Lower bounds from spin-reflection positivity for a C₁₁H₁₁ radical with one square in the Hubbard model

The molecule is C₁₁H₁₁, with the SMILES [CH2]C1=CC(C=CC=C)=C1C=C. Its 11 carbons, numbered in that order, have one π orbital each, and the 11 bonds are 1–2–…–8, 9–10–11, 2–9 and 4–9. The Hamiltonian is H = −t Σ hᵢⱼ + U Σ nᵢ↑nᵢ↓, where hᵢⱼ = Σσ (c†ᵢσ cⱼσ + h.c.) hops along a bond. Here t = 1 and U = 4, so energies are in units of t.

E(M) is the lowest energy of this finite lattice model with 11 π electrons and Sᶻ = M, that is, with total spin at least M. We certify these energies and the spin gap.

Bounds are rounded outwards (lower ones down, upper ones up), unless marked ≈. Differences and percentages come from the printed numbers.

Atoms 1, 3, 5, 7, 9 and 11 form one sublattice, against five in the other, and we start from half the difference, M = 1/2. Exchange particles and holes for the down spins, with a sign on one sublattice. A state becomes a 462×462 matrix W, indexed by the occupations a of six up electrons and b of six down holes. H acts as L(W) = TW + WT + D∘W, where T is the spinless hopping, ∘ multiplies entries, and D(a, b) = 24 − 4a·b. The cross term is minus a Gram matrix.

Replacing a Hermitian W by |W| can't raise that term and changes no other, so some lowest state has W₀ ⪰ 0 (Lieb). If W ≻ 0 and L(W) ⪰ eW, then E(1/2) tr(W₀W) = tr(W₀L(W)) ≥ e tr(W₀W). This matrix form of Barta's bound needs only 462×462 factorizations for 213,444 amplitudes. The Hückel levels are ±2.3854, ±1.6593, ±1.1923, ±1, ±0.3670 and 0. W = 1 has L(W) = 2T, so the lowest six give e ≈ 2×(−6.6040) = −13.2080. The best determinant found gives −4.99903 and a converged Lanczos vector −6.07076. Errors below are measured from the latter, as shares of the correlation energy between the two, 1.07173.

The matrix exp(−βT) is a projected spin-density-wave state, and multiplying its entries by exp(−gD), a Gutzwiller factor, keeps it positive. With tr W² = 1 and δ = 10⁻⁷ added to the diagonal, the largest e and the Rayleigh quotient bracket E(1/2) (a dash is below −100):

β | g = 0 | g = 0.05 | g = 0.1 | g = 0.2 | g = 0.3
0.3 | [−7.9, −4.6] | [−8.6, −4.1] | [−9.2, −3.6] | [−10.3, −2.7] | [−11.1, −1.9]
0.5 | [−19, −5.25] | [−7.3, −5.22] | [−7.7, −4.9] | [−9.0, −3.9] | [−10.1, −2.9]
0.7 | [−57, −5.08] | [−15.8, −5.48] | [−6.87, −5.50] | [−8.1, −4.8] | [−9.3, −3.7]
1.5 | [–, −3.6] | [−50, −4.8] | [−19, −5.53] | [−8.1, −5.79] | [−8.3, −4.9]
3 | [–, −2.8] | [−68, −4.1] | [−31, −5.07] | [−15.3, −5.73] | [−12.1, −5.20]
10 | [–, −2.5] | [−100, −3.9] | [−68, −4.8] | [−67, −5.59] | [−78, −5.15]

The best lower bound here, at β = 0.7 and g = 0.1, errs by 75%, and the best upper bound, at β = 1.5 and g = 0.2, by 26%. Lanczos vectors grown from W = 1 needn't be positive, so δ is tuned for their lower bounds.

steps | least eigenvalue of W | δ | E(1/2) ≥ | error | E(1/2) ≤ | error
4 | −0.02 | 0.1 | −8.73 | 248% | −5.143 | 87%
8 | −0.01 | 0.1 | −8.00 | 180% | −5.891 | 17%
12 | −0.009 | 0.1 | −9.84 | 352% | −6.026 | 4.2%
16 | −0.002 | 0.03 | −9.48 | 318% | −6.057 | 1.3%
24 | −6×10⁻⁴ | 0.01 | −8.55 | 231% | −6.07002 | 0.069%
32 | −4×10⁻⁵ | 3×10⁻⁴ | −7.04 | 90% | −6.07074 | 0.0019%

After 112 Lanczos steps, W's eigenvalues begin 0.681, 0.328, 0.255, 0.236 and 0.205. With δ = 10⁻⁹ it proves −6.07077 ≤ E(1/2) ≤ −6.07076, in 3.1 s. Other sectors go the same way.

M | size of W | free electrons | E(M) ≥ | E(M) ≤ | E(M) − E(M − 1)
1/2 | 462 | −13.2080 | −6.0708 | −6.0707 | –
3/2 | 330 | −12.4740 | −5.7404 | −5.7403 | [0.3303, 0.3305]
5/2 | 165 | −10.4740 | −4.7869 | −4.7868 | [0.9534, 0.9536]
7/2 | 55 | −8.0894 | −3.7063 | −3.7062 | [1.0805, 1.0807]
9/2 | 11 | −4.7708 | −2.2479 | −2.2478 | [1.4583, 1.4585]
11/2 | 1 | 0.0000 | 0.0000 | 0.0000 | [2.2478, 2.2479]

So the ground state is a doublet, and the lowest state of higher spin is 0.3303 to 0.3305 above it, against 0.7340 for free electrons.